Choosing N-representability conditions beyond P, Q and G: 9 electrons in 8 orbitals of Ni(CN)H⁺ with its C–N bond stretched to 1.55 Å

Ni(CN)H⁺, linear at the metal, with its C–N bond stretched from 1.17 to 1.55 Å. It lies along z. We keep 9 electrons in 8 localized ROHF/def2-SVP orbitals of the doublet, and freeze the other 32. Filled in the mean field: 1 = s(N), 2 = dxz(Ni), 3 = σ(C–N), 4 = πx(C–N). Half filled: 5 = py(N). Empty: 6 = πx*(C–N), 7 = sd(Ni), 8 = σ*(C–N).

H = Σ h_pq E_pq + ½ Σ (pq|rs)(E_pq E_rs − δ_qr E_ps), where E_pq = a_p†a_q + b_p†b_q, and a and b annihilate up and down electrons. Our bounds are for this finite model, defined by these rounded integrals, with h_pq = h_qp, (pq|rs) = (qp|rs) = (rs|pq) and all others zero. Repulsion integrals under 6 were replaced by their mean field. All energies are in millihartree.
h11 = −4448, h22 = −3266, h33 = −4686, h44 = −3821, h55 = −4205, h66 = −3812, h77 = −2699, h88 = −3899, h13 = −290, h17 = 14, h18 = 132, h24 = 11, h26 = −57, h37 = −11, h38 = 371, h46 = 428, h78 = −49
(11|11) = 757, (11|22) = 147, (11|33) = 475, (11|44) = 442, (11|55) = 618, (11|66) = 496, (11|77) = 141, (11|88) = 512, (22|22) = 1013, (22|33) = 209, (22|44) = 214, (22|55) = 169, (22|66) = 225, (22|77) = 660, (22|88) = 219, (33|33) = 724, (33|44) = 507, (33|55) = 541, (33|66) = 512, (33|77) = 194, (33|88) = 659, (44|44) = 458, (44|55) = 449, (44|66) = 476, (44|77) = 198, (44|88) = 498, (55|55) = 633, (55|66) = 481, (55|77) = 160, (55|88) = 541, (66|66) = 513, (66|77) = 204, (66|88) = 524, (77|77) = 512, (77|88) = 200, (88|88) = 652
(13|13) = 23, (14|14) = 50, (15|15) = 103, (16|16) = 71, (18|18) = 51, (26|26) = 8, (27|27) = 15, (34|34) = 48, (35|35) = 45, (36|36) = 21, (38|38) = 178, (45|45) = 18, (46|46) = 172, (48|48) = 27, (56|56) = 18, (58|58) = 29, (68|68) = 34
(11|13) = −13, (11|18) = 62, (11|24) = −11, (11|26) = 21, (11|37) = −8, (11|38) = −155, (11|46) = −196, (11|78) = 12, (22|17) = −7, (22|18) = −17, (22|24) = −13, (22|26) = −69, (22|37) = 21, (22|38) = 40, (22|46) = 60, (22|78) = −17, (33|13) = 39, (33|18) = −66, (33|26) = 20, (33|37) = −8, (33|38) = −27, (33|46) = −31, (33|78) = 12, (44|13) = 18, (44|18) = −31, (44|26) = 18, (44|38) = −13, (44|46) = −22, (44|78) = 8, (55|13) = 29, (55|18) = −13, (55|24) = −8, (55|26) = 20, (55|37) = −8, (55|38) = −127, (55|46) = −138, (55|78) = 12, (66|13) = 13, (66|18) = −23, (66|26) = 20, (66|38) = −28, (66|46) = −38, (66|78) = 9, (77|18) = −15, (77|26) = −38, (77|37) = 13, (77|38) = 32, (77|46) = 49, (77|78) = −13, (88|13) = 23, (88|18) = −46, (88|26) = 20, (88|37) = −7, (88|38) = −34, (88|46) = −36, (88|78) = 13
(13|18) = −29, (13|38) = −25, (13|46) = −14, (14|16) = −59, (14|34) = 21, (14|36) = −13, (14|48) = −12, (14|68) = 14, (15|35) = 36, (15|58) = −23, (16|34) = −27, (16|36) = 11, (16|48) = 8, (16|68) = −19, (18|38) = −12, (18|46) = −21, (24|38) = 9, (24|46) = 12, (34|68) = 37, (35|58) = −22, (36|48) = 24, (38|46) = 136, (45|56) = −14

How cheaply can we bound the energy E of the lowest doublet to within 1.5? The variational 2-RDM (two-electron reduced density matrix) lower bound, or bootstrap, is a semidefinite program. Its unknowns are the one- and two-body moments (expectation values), and it minimizes ⟨H⟩ under conditions that the true state meets. The moments that it finds, the minimizer, need not be those of any state. They can be taken real, and averaged over spin rotations and the changes of orbitals' signs that leave H unchanged. For an open shell, averaging over rotations makes the program smaller but the bound weaker. We start with the sum rules ⟨N⟩ = 9, ⟨E_pq N⟩ = 9⟨E_pq⟩ and ⟨S²⟩ = ¾, and with ⟨O†O⟩ ≥ 0 for every O that removes two electrons (the P condition), adds two (Q) or moves one (G). At each step we try further conditions, going on to larger ones, up to a limit, if none gains much. We shortlist them by their results, and from that list keep the cheapest that meets the target, or else the cheapest that gains at least three quarters as much as the best.

For orbital 1, say, α1 = a1†a1, β1 = b1†b1, α1′ = 1 − α1, n1 = E11, m1 = 2 − n1, q1 = n1 − 1, S1 is its spin, and z1, s1 and d1 project on zero, single and double occupation. A configuration lists the number of electrons in each orbital. The upper bound comes from a truncated configuration-interaction (CI) trial state, here multireference CISD (up to two electrons moved from 22221000, 22201200 or 22211100), at −22687.84. Its main configurations, with their weights rounded down, are 22221000 85.9%, 22201200 7.7%, 22211100 2.5%, 22111101 1.7%, 22021002 0.79%, 22001202 0.21%. We build several such states with the help of full CI, which is affordable here, and pick one with a small error. Full CI also guides the search, by showing how much is left to gain. Numbers are computed in floating point unless they are called proved. Proved bounds are rounded outwards. Unproved energies and gains can be off by 1 in their last digit, as we round them so that they add up. Working uses the printed numbers, an expectation value given without working uses the unrounded moments, and a 0 may be a small number rounded.

Step 1. P, Q and G give −22703.85, which leaves a gap of 16.01. We show a few of the moments, rounded, in units of 10⁻³. We mostly pick ones that differ a lot from the trial state's, or that a test below depends on.
moment | meaning | trial state | minimizer
d8 | σ*(C–N) doubly occupied | 13 | 18
q5 | excess electrons in py(N) | 0 | 16
s5 | py(N) singly occupied | 1000 | 982
m4n6 | holes in πx(C–N) times electrons in πx*(C–N) | 366 | 411
S6·S8 | spin correlation of πx*(C–N) and σ*(C–N) | −9 | −15
E54E65 | electrons from πx(C–N) to py(N) and from py(N) to πx*(C–N) | 250 | 326
E83E64 | electrons from σ(C–N) to σ*(C–N) and from πx(C–N) to πx*(C–N) | −218 | −256
Against the trial state, the minimizer changes the terms of H that move no electrons by +18.2. Among the others, it saves most on moving two electrons from σ(C–N) and πx(C–N) to πx*(C–N) and σ*(C–N) (−10.1), then a pair from σ(C–N) to σ*(C–N) (−5.1), then a pair from πx(C–N) to πx*(C–N) (−4.9).

Erdahl's T1 condition is ⟨O†O + OO†⟩ ≥ 0 for any sum O of products of three annihilators. The three-body terms cancel. T2 is like T1, but for products of a creator followed by two annihilators. The negative eigenvalues of the whole T1 matrix, over spin orbitals, add up to −342 in those units, with most weight on products of the orbitals 456 (16%), 358 (7%), 348 (6%) and 458 (5%). Those of T2 add up to −1641, led by 6†46 (4%), 4†46 (4%), 4†45 (4%) and 6†56 (4%).

To find the numbered tests, we scan thousands of simple inequalities at the minimizer, and pick a few that it breaks, favouring short ones with a large estimated gain. For contrast, we sometimes add one that it meets.

(1) This tests the amplitude for moving an electron from πx(C–N) to πx*(C–N) with the T1 operators u = a4b5a6, v = a4b4a5 and w = a5a6b6, writing (u,v) for ⟨u†v + vu†⟩.
(u,u) = ⟨α4β5α6 + α4′β5′α6′⟩ = ⟨¼ m4 + ¼ n6 − ¼ m4q5 − ¼ m4n6 + ¼ q5n6 − ⅓ S4·S5 + ⅓ S4·S6 − ⅓ S5·S6⟩ = ¼(228) + ¼(228) − ¼(3) − ¼(411) + ¼(2) − ⅓(−5) + ⅓(−2) − ⅓(−4) ≈ 13.3
(v,v) = ⟨α4β4α5 + α4′β4′α5′⟩ = ⟨½ − ½ m4 + ½ q5 + z4 − ½ m4q5⟩ = 500 − ½(228) + ½(16) + 95 − ½(3) = 487.5
(w,w) = ⟨α5α6β6 + α5′α6′β6′⟩ = ⟨½ − ½ q5 − ½ n6 + d6 + ½ q5n6⟩ = 500 − ½(16) − ½(228) + 94 + ½(2) = 473
(u,v) = ⟨a6†b5†b4a5⟩ = ⟨⅙ E64 + ⅙ E64q5 + ⅓ E54E65⟩ = ⅙(0) + ⅙(2) + ⅓(326) = 109
(u,w) = ⟨−a5†b6†b5a4⟩ = ⟨−⅙ E64 − ⅙ E64q5 − ⅓ E54E65⟩ = −⅙(0) − ⅙(2) − ⅓(326) = −109
(v,w) = ⟨a6†b6†b4a4⟩ = ⟨½ E64²⟩ = ½(−555) = −277.5
For O = 6u − v + w, (O,O) = 36(13.3) + 487.5 + 473 − 12(109) + 12(−109) − 2(−277.5) ≈ −622, which is impossible. The trial state gives 266.

(2) W = 3 S6·S8 + 2 S3·S8 vanishes unless σ*(C–N) has an unpaired electron. If only orbital 6 has one too, W ≥ −9/4, and if only 3 has, W ≥ −3/2. If both have, W is 5/4 in the quartet and −5/4 ± ½√7 in the doublets. So, rounding down, W ≥ −(21/8) s8.
⟨(21/8) s8 + 3 S6·S8 + 2 S3·S8⟩ = (21/8)(17) + 3(−15) + 2(−10) ≈ −20.4, which is impossible. The trial state gives 13.6. Mixing in 20.4/34 ≈ 60% of the trial state would repair it, so alone it can close at most that much of the gap.

(3) The spin of πx(C–N) can couple to σ*(C–N) only while that holds one electron, and S4·S8 is −¾ in a singlet and ¼ in a triplet. So S4·S8 ≤ ¼ s8.
⟨¼ s8 − S4·S8⟩ = ¼(17) − 7 = −2.75, which is impossible. The trial state gives 1.2. So alone it can close at most 2.75/3.95 ≈ 70% of the gap.

T2′ extends T2 by letting each of its two squares add its own single annihilators, on any of the same orbitals, to O. Braces limit O to some orbitals. Three sets in braces give the orbitals for each of O's three factors. Doublet or quartet limits O to that spin.
A condition's cost is its number of Lagrange multipliers: one for an equation or inequality, and r(r + 1)/2 for each spin block with r rows, which makes 6304 for P, Q and G. Its least eigenvalue is that of its matrix at the current minimizer, in the moments' units, with a row for each distinct product of operators. Its gain is the rise in the bound when we add it and solve again.
To search for good orbitals for a type of condition, we estimate the gains of many choices, solve with up to three of the most promising, and list the best. Other candidates may just take the orbitals of a numbered test. In all we solve with 15 conditions, and list 10.
condition | cost | least eigenvalue | gain
(3) alone | 1 | – | 0.15
(2) alone | 1 | – | 0.29
T1 on {4,5,6} | 37 | −29 | 1.70
(3) for every choice of orbitals | 56 | – | 0.32
quartet T2 on {1,3,6,8} | 300 | −5.7 | 1.54
(2) for every choice of orbitals | 336 | – | 0.39
T2′ on {4,5,6} | 606 | −44 | 1.88
T1 on {1,3,4,5,8} | 875 | −14 | 2.20
T2′ on {3,4,6,8}†{5}{3,4,6,8} | 1039 | −45 | 3.55
T1 on {1,5,8}{3,4,6,8}{3,4,6,8} | 1110 | −29 | 4.92
We keep T1 on {1,5,8}{3,4,6,8}{3,4,6,8}, and the gap falls to 11.09.

Step 2. The unit is now 10⁻⁴.
moment | meaning | trial state | minimizer
n7 | electrons in sd(Ni) | 17 | 157
z3 | σ(C–N) empty | 106 | 139
m2n7 | holes in dxz(Ni) times electrons in sd(Ni) | 33 | 173
S5·S7 | spin correlation of py(N) and sd(Ni) | 0 | 37
E83E64 | electrons from σ(C–N) to σ*(C–N) and from πx(C–N) to πx*(C–N) | −2180 | −2495

The negative eigenvalues of T1 add up to −1653, led by 346 (7%), 466 (6%), 358 (5%) and 446 (5%). Those of T2 add up to −9731, led by 6†46 (3%), 4†46 (3%), 8†48 (2%) and 8†68 (2%).

(4) Let T = S2 + S6 + S8, the spin of dxz(Ni), πx*(C–N) and σ*(C–N), and X = s6 − s2 − s8. If just 6 is singly occupied, X = 1 and a spin is left over, so T² ≥ ¾. Otherwise X ≤ 0. So T² ≥ ¾X.
⟨T² − ¾X⟩ = ⟨(3/2) s2 + (3/2) s8 + 2 S2·S6 + 2 S2·S8 + 2 S6·S8⟩ = (3/2)(33) + (3/2)(170) + 2(−16) + 2(1) + 2(−121) = 32.5, so it holds. The trial state gives 143.

(5) X = n7 − m2, the electrons in dxz(Ni) and sd(Ni) less 2, takes integer values, so X² ≥ X.
⟨X⟩ = ⟨n7 − m2⟩ = 157 − 93 = 64
⟨X²⟩ = ⟨m2 + n7 + 2 z2 + 2 d7 − 2 m2n7⟩ = 93 + 157 + 2(30) + 2(29) − 2(173) = 22
⟨½X(X − 1)⟩ = ½(22) − ½(64) = −21, which is impossible. The trial state gives 3.2.

(6) The spin of σ(C–N) can't pair fully with πx(C–N) and σ*(C–N) at once. They have spin j ≤ 1, and its product with a spin ½ is at least −(j + 1)/2. So S3·(S4 + S8) ≥ −s3.
⟨s3 + S3·S4 + S3·S8⟩ = 196 + (−121) + (−98) = −23, which is impossible. The trial state gives 32. So alone it can close at most 23/55 ≈ 42% of the gap.

(7) While sd(Ni) holds one electron, the other orbitals have spin 0 or 1, to make ½ in all. Then S7·S = ½(S² + S7² − (S − S7)²) is ¾ or −¼. So S7·S ≤ ¾ s7.
⟨S7·S⟩ = ⟨¾ s7 + S1·S7 + S2·S7 + S3·S7 + S4·S7 + S5·S7 + S6·S7 + S7·S8⟩ = ¾(99) + 22 + 0 + (−8) + 34 + 37 + 23 + 19 ≈ 201
⟨¾ s7 − S7·S⟩ = ¾(99) − 201 ≈ −127, which is impossible. The trial state gives 0.2.

We can ask that a few orbitals have a positive reduced density matrix, with only the electron numbers and spins that the other orbitals can complete. Its higher moments are new unknowns, shared with any other condition on those orbitals. A density matrix has a row for each allowed state. Higher moments are chosen to make the least eigenvalue as large as possible, even where kept conditions share them.
We solve with 24 conditions, and list 12. From a long list like this one we also drop some at random, but never the best of all.
condition | cost | least eigenvalue | gain
(6) alone | 1 | – | 0.08
(7) alone | 1 | – | 0.21
(5) alone | 1 | – | 0.09
(7) for every choice of orbitals | 8 | – | 0.24
(5) for every choice of orbitals | 28 | – | 0.09
density matrix of {2,6,8} | 105 | 0.05 | 0.00
(6) for every choice of orbitals | 168 | – | 0.32
T1 on {6,8}{1,3,4}{1,3,4} | 192 | −84 | 1.74
T2′ on {3,4,6,8}†{5}{3,4,6,8} | 1039 | −54 | 0.66
quartet T2 on {1,3,4,6,8} | 1275 | −49 | 2.50
T1 on {1,2,3,4}{1,4,6,8}{2,3,4,6,8} | 2421 | −89 | 3.28
T1 on {1,3,4,5,6,8} | 2695 | −88 | 3.64
We keep T1 on {1,2,3,4}{1,4,6,8}{2,3,4,6,8}, and the gap falls to 7.81.

Step 3.
moment | meaning | trial state | minimizer
m1 | holes in s(N) | 86 | 191
n7 | electrons in sd(Ni) | 17 | 127
s5 | py(N) singly occupied | 10000 | 9905
E83² | a pair from σ(C–N) to σ*(C–N) | −1971 | −2179
E83E64 | electrons from σ(C–N) to σ*(C–N) and from πx(C–N) to πx*(C–N) | −2180 | −2377

The negative eigenvalues of T1 add up to −835, led by 348 (8%), 347 (7%), 247 (6%) and 278 (6%). Those of T2 add up to −5437, led by 8†68 (3%), 8†48 (3%), 6†46 (3%) and 6†56 (3%).

We solve with 17 conditions, and list 10.
condition | cost | least eigenvalue | gain
quartet T2 on {1,3,6,8} | 300 | −26 | 0.55
density matrices of {1,3,4,8} and {1,3,5,8} | 1888 | −0.94 | 2.28
T1 on {1,3,4,5,6,8} | 2695 | −24 | 0.57
T2′ on {1,3,8}†{1,3,8}{3,4,6,8} | 2863 | −30 | 1.02
T2′ on {1,3,5,8} | 2928 | −55 | 1.08
quartet T2 on {1,3,4,5,6,8} | 4095 | −48 | 1.33
T2 on {1,3,6,8}†{1,3,4,8}{1,3,4,6,8} | 5476 | −30 | 1.29
T1 on {1,2,3,4,5,6,8} | 6958 | −25 | 0.66
all of T1 | 15792 | −30 | 1.10
T2 on {1,3,4,6,8}†{1,4,5,6,8}{1,3,4,5,6,8} | 18250 | −58 | 2.76
The last addition has cut the gain of T1 on {1,3,4,5,6,8} from 3.64 to 0.57. We keep the density matrices of {1,3,4,8} and {1,3,5,8}, and the gap falls to 5.53.

Step 4.
moment | meaning | trial state | minimizer
d7 | sd(Ni) doubly occupied | 8 | 42
n7 | electrons in sd(Ni) | 17 | 123
m4n7 | holes in πx(C–N) times electrons in sd(Ni) | 4 | 168
S5·S7 | spin correlation of py(N) and sd(Ni) | 0 | 30
E83E64 | electrons from σ(C–N) to σ*(C–N) and from πx(C–N) to πx*(C–N) | −2180 | −2437
Against the trial state, the minimizer changes the terms of H that move no electrons by +10.0. Among the others, it saves most on moving two electrons from σ(C–N) and πx(C–N) to πx*(C–N) and σ*(C–N) (−6.4), then an electron from πx(C–N) to πx*(C–N) (−2.0).

The negative eigenvalues of T1 add up to −755, led by 347 (8%), 247 (7%), 257 (6%) and 447 (5%). Those of T2 add up to −4275, led by 6†46 (5%), 6†56 (4%), 4†46 (2%) and 8†47 (2%).

(8) The spin of py(N) can couple to sd(Ni) only while that holds one electron. So S5·S7 ≤ ¼ s7.
⟨¼ s7 − S5·S7⟩ = ¼(39) − 30 = −20.25, which is impossible. The trial state gives 0.1.

(9) Let T = S2 + S7, the spin of dxz(Ni) and sd(Ni), and R = S − T. They must couple to spin ½, so T·S = ½(S² + T² − R²) is 0 if T² = 0, and otherwise has these ranges: T² = ¾, −¼ to ¾; T² = 2, −½ to 1. So T² − T·S ≥ 0.
⟨T·R⟩ = ⟨S1·S2 + S2·S3 + S2·S4 + S2·S5 + S2·S6 + S2·S8 + S1·S7 + S3·S7 + S4·S7 + S5·S7 + S6·S7 + S7·S8⟩ = 10 + 15 + 11 + 18 + (−8) + 5 + 3 + (−11) + 17 + 30 + 20 + 14 = 124
With T·S = T² + T·R, ⟨T² − T·S⟩ = ⟨−T·R⟩ = −124, which is impossible. The trial state gives 1.5.

We solve with 11 conditions, and list 10.
condition | cost | least eigenvalue | gain
(8) alone | 1 | – | 0.02
(9) alone | 1 | – | 0.29
(9) for every choice of orbitals | 28 | – | 0.29
density matrices of {2,5,7}, {2,6,7}, {4,5,6} and {5,7,8} | 420 | −3.1 | 0.42
T2′ on {2,4,6,7,8}†{5,8}{4,5,6,7} | 4458 | −56 | 0.31
T2′ on {3,4,5,6,8} | 10455 | −88 | 1.01
all of T1 | 15792 | −34 | 0.73
T2 on {1,3,4,6,8}†{1,4,5,6,8}{1,3,4,5,6,8} | 18250 | −54 | 1.19
T2′ on {1,3,4,5,6,8} | 30201 | −124 | 3.50
T2′ on {1,2,3,4,6,7,8}†{4,5,6,8}{1,3,4,6,8} | 32112 | −54 | 1.65
We keep T2′ on {1,3,4,5,6,8}, and the gap falls to 2.03.

Step 5.
moment | meaning | trial state | minimizer
d7 | sd(Ni) doubly occupied | 8 | 26
n7 | electrons in sd(Ni) | 17 | 63
S3·S7 | spin correlation of σ(C–N) and sd(Ni) | 0 | −22
S5·S7 | spin correlation of py(N) and sd(Ni) | 0 | −33
E83E64 | electrons from σ(C–N) to σ*(C–N) and from πx(C–N) to πx*(C–N) | −2180 | −2264

The negative eigenvalues of T1 add up to −796, led by 257 (11%), 247 (9%), 267 (8%) and 347 (8%). Those of T2 add up to −3067, led by 7†57 (3%), 6†27 (3%), 5†27 (3%) and 3†27 (3%).

(10) An odd number of electrons in σ(C–N) leaves a net spin. With Y = m3 − 1 and T = S3 + 2 S7, Y + 2Tz is odd, so its square is at least 1, and averaging over rotations gives 3Y² + 4T² ≥ 3.
⟨Y²⟩ = ⟨1 − m3 + 2 z3⟩ = 10000 − 441 + 2(110) = 9779
⟨T²⟩ = ⟨¾ s3 + 3 s7 + 4 S3·S7⟩ = ¾(221) + 3(10) + 4(−22) ≈ 108
⟨3Y² + 4T² − 3⟩ = 3(9779) + 4(108) − 30000 = −231, which is impossible. The trial state gives 1.7.

condition | cost | least eigenvalue | gain
density matrix of {3,7} | 15 | −2.5 | 0.02
(10) for every choice of orbitals | 56 | – | 0.02
T1 on {1,3,4,7,8}{1,2,3,4,6,8}{2,3,4,6,7,8} | 6735 | −30 | 0.25
all of T1 | 15792 | −30 | 0.28
quartet T2 | 25200 | −28 | 0.26
T2′ on {1,2,3,4,6,7,8}†{4,5,6,8}{1,3,4,6,8} | 32112 | −22 | 0.09
We keep T1 on {1,3,4,7,8}{1,2,3,4,6,8}{2,3,4,6,7,8}, and the gap falls to 1.78.

Step 6.
moment | meaning | trial state | minimizer
m2n7 | holes in dxz(Ni) times electrons in sd(Ni) | 33 | 83
S2·S5 | spin correlation of dxz(Ni) and py(N) | 0 | −32
S5·S7 | spin correlation of py(N) and sd(Ni) | 0 | −41
E83² | a pair from σ(C–N) to σ*(C–N) | −1971 | −2013
E83E64 | electrons from σ(C–N) to σ*(C–N) and from πx(C–N) to πx*(C–N) | −2180 | −2262

The negative eigenvalues of T1 add up to −101, led by 257 (79%), 277 (5%), 255 (3%) and 557 (2%). Those of T2 add up to −884, led by 7†57 (9%), 5†27 (9%), 2†25 (7%) and 3†27 (4%).

(11) An odd number of electrons in dxz(Ni), py(N) and sd(Ni) leaves a net spin. With Y = m2 − q5 − n7 and T = S2 + S5 + S7, Y + 2Tz is odd, so 3Y² + 4T² ≥ 3.
⟨Y²⟩ = ⟨1 + m2 + n7 + 2 z2 − s5 + 2 d7 − 2 m2q5 − 2 m2n7 + 2 q5n7⟩ = 10000 + 49 + 58 + 2(16) − 9992 + 2(20) − 2(4) − 2(83) + 2(2) = 17
⟨T²⟩ = ⟨¾ s2 + ¾ s5 + ¾ s7 + 2 S2·S5 + 2 S2·S7 + 2 S5·S7⟩ = ¾(18) + ¾(9992) + ¾(18) + 2(−32) + 2(0) + 2(−41) = 7375
⟨3Y² + 4T² − 3⟩ = 3(17) + 4(7375) − 30000 = −449, which is impossible. The trial state gives 22.1.

condition | cost | least eigenvalue | gain
(11) for every choice of orbitals | 56 | – | 0.02
T2 on {1,2,3,4,5,6,7,8}†{7}{2,4,6} | 1476 | −19 | 0.05
all of T1 | 15792 | −20 | 0.03
quartet T2 | 25200 | −20 | 0.10
T2′ on {1,2,3,4,5,6,7,8}†{2,6,7}{3,4,5,6,7,8} | 44388 | −19 | 0.19
We keep T2′ on {1,2,3,4,5,6,7,8}†{2,6,7}{3,4,5,6,7,8}, and the gap falls to 1.59.

In one more step we solve with 4 conditions, but the one that we would keep narrows the gap by only 4%. We stop without it.

These six additions cost 86743, and fall short of the target. Leaving out each addition in turn would lose 0.00, 0.00, 0.04, 2.64, 0.03 and 0.19. For comparison, P, Q and G would leave 6.71 with all of T1 at a cost of 15792, or 1.25 with all of T2′ at a cost of 164856.

For the member of the multiplet with Sz = S, which S₊ annihilates, instead of the average over rotations, P, Q and G alone would cost 18200 and leave an energy gap of 10.03.

For the conditions that we kept, the Lagrange multipliers write H as a constant plus terms with nonnegative expectation values (a sum-of-squares certificate, too long to print). Rounding them and the trial state, checking in exact arithmetic and rounding the result outwards proves −22689.43 ≤ E ≤ −22687.83.
Evaluating the certificate in the trial state shows where the remaining gap is, rounded so as to add up: 0.15 in Q, 0.39 in G, 0.07 in the density matrices of {1,3,4,8} and {1,3,5,8}, 0.69 in T2′ on {1,3,4,5,6,8}, 0.15 in T1 on {1,3,4,7,8}{1,2,3,4,6,8}{2,3,4,6,7,8} and 0.14 in T2′ on {1,2,3,4,5,6,7,8}†{2,6,7}{3,4,5,6,7,8}. The other conditions have under 0.01 each. Full CI gives −22688.18, so 0.34 of the gap is the trial state's own error.